The valence population of N in NS⁺ from density matrices under an energy cap

NS⁺ has a bond of 1.43 Å, with z pointing from N to S. Ĥ is the Coulomb Hamiltonian of 10 electrons (12 more are frozen) in 8 orbitals: 5σ² 6σ² 7σ² 2π⁴ of Hartree–Fock (RHF) in cc-pVTZ, and the 3 virtual combinations closest to the STO-3G space. Its rounded integrals define a finite-basis problem, not the continuum one. Energies are in mEh, with totals counted from E(RHF) = −451.622 Eh. The Fock levels are 5σ −1612 (58% on N), 6σ −1115 (66% on S), 7σ −893 (68% on N), 2π −848 (55% on S), 3π −214 (54% on N) and 8σ 241 (60% on S). Percentages are uncertified weights of orbitals on atoms and, below, of vectors in excitations i → a of the RHF determinant (only the largest are listed).

ψ is the lowest of 328 ¹A₁ states (in C₂v), and A is the valence population of N, the number of electrons in its atomic orbitals. Operators are projected on these states. Atomic orbitals are the valence STO-3G functions, projected on the active orbitals and Löwdin-orthogonalized. Enclose ⟨A⟩ in ψ by semidefinite programs over the 352 elements of the one- and two-electron density matrices, given the electron number N, the spin S and an upper bound U on the energy. Bounds are rounded outwards. Widths are taken from the printed bounds; other table entries, intermediate steps and diagnostics use unrounded values.

The one-electron matrix of A has the rounded eigenvalues 0 (×4), 1 (×4). Filling the unrounded ones from either end with 5 pairs gives A₋ = 2 ≤ A ≤ A₊ = 8. Shell by shell, RHF gives 2×0.5811 (5σ) + 2×0.3391 (6σ) + 2×0.6833 (7σ) + 4×0.4539 (2π) ≈ 5.023. Every state has ⟨O†O⟩ ≥ 0 for O ~ aa (D), a†a† (Q) and a†a (G), and ⟨O†O + OO†⟩ ≥ 0 for aaa (T1) and a†aa (T2). For O ~ a†a that keep its spin and spatial symmetry, the eigenstate ψ also obeys 8 Brillouin equations ⟨[Ĥ, O]⟩ = 0 (B) and, being the lowest, stability, ⟨[O†, [Ĥ, O]]⟩ ≥ 0 (St). So ⟨A⟩ lies between the extremes of A over all density matrices that pass these tests and have ⟨Ĥ⟩ ≤ U; no gap is needed. With U = −140.88, from full CI, verified dual solutions give these intervals, whose widths are in units of 0.0175, the distance from RHF's 5.0226 to the uncertified true 5.0401:
conditions | largest block | seconds | energy ≥ | ⟨A⟩ | width
D and occupations ≤ 2 | 16 | 0.23 | −5582 | [2.06, A₊] | 340
DQ | 16 | 0.22 | −819 | [3.94, 6.17] | 130
DQG | 24 | 0.61 | −154 | [4.82, 5.26] | 25
DQG + B | 24 | 0.61 | −154 | [4.97, 5.10] | 7.4
DQG + T1 + T2 | 160 | 18 | −142.2 | [4.97, 5.11] | 8.0
DQG + T1 + T2 + B | 160 | 17 | −142.2 | [5.025, 5.056] | 1.8

B removes 70% of the DQG width. It cannot raise the energy bound, since the relaxed set is closed under orbital rotations. T1 and T2 take the distance from that bound to U from 13.12 to 1.32, for which a square-root law predicts a width of 0.44×√(1.32/13.12) ≈ 0.14; it is 0.14. Keeping occupations between 0 and 2, DQG + B gives [4.97, 5.11] without D, [4.89, 5.19] without Q and [4.39, 5.63] without G.

On states of this N and S, with the squares O†O sorted by O's spin, the DQG certificates read, with rounded multipliers, A − 4.82 ⪰ 0.00823(U − Ĥ) + squares, whose mean in ψ includes 72% from singlet G, 13% from singlet Q and 8.1% from triplet G; and 5.26 − A ⪰ 0.00822(U − Ĥ) + squares, whose mean in ψ includes 76% from singlet G, 12% from singlet Q and 6.9% from triplet G. DQG's extreme one-electron density matrices (uncertified) differ most in:
element | of A | at the minimum | in ψ | at the maximum
2π–3π | 0.498 | −0.077 | 0.016 | 0.105
5σ–8σ | 0.411 | −0.046 | −0.010 | 0.024
2π (one orbital) | 0.454 | 1.909 | 1.918 | 1.900
7σ | 0.683 | 1.963 | 1.976 | 1.969
The minimum has |⟨[Ĥ, O]⟩| = 220 for the rotation of 2π into 3π, and a violated doublet T2 condition, led by a†(2π) a(2π) a(3π). The maximum has |⟨[Ĥ, O]⟩| = 220 for the rotation of 2π into 3π, and a violated doublet T2 condition, led by a†(2π) a(2π) a(3π).

Looser caps give these intervals, beside the extremes over genuine states under the same cap:
cap U | all ¹A₁ states (uncertified) | DQG | DQG + B | DQG + B + St
none | – | [A₋, A₊] | [2.15, 7.92] | [3.70, 6.27]
0 (RHF) | [4.33, 5.75] | [4.29, 5.78] | [4.76, 5.32] | [4.76, 5.32]
−127.6 (CISD) | [4.82, 5.26] | [4.73, 5.35] | [4.94, 5.13] | [4.94, 5.13]
−140.88 (full CI) | [5.0358, 5.0443] | [4.82, 5.26] | [4.97, 5.10] | [4.97, 5.10]

Under the RHF and CISD caps, DQG + B gives a narrower interval than perfect knowledge of which density matrices belong to states would. With no cap, B and St leave 43% of DQG's interval, and B alone 96%. The RHF value, 5.0226, is first excluded by DQG + T1 + T2 + B, and that proves that correlation in this space raises ⟨A⟩ by 0.002 to 0.034. The net charge on N, 5 − ⟨A⟩, lies in [−0.056, −0.025].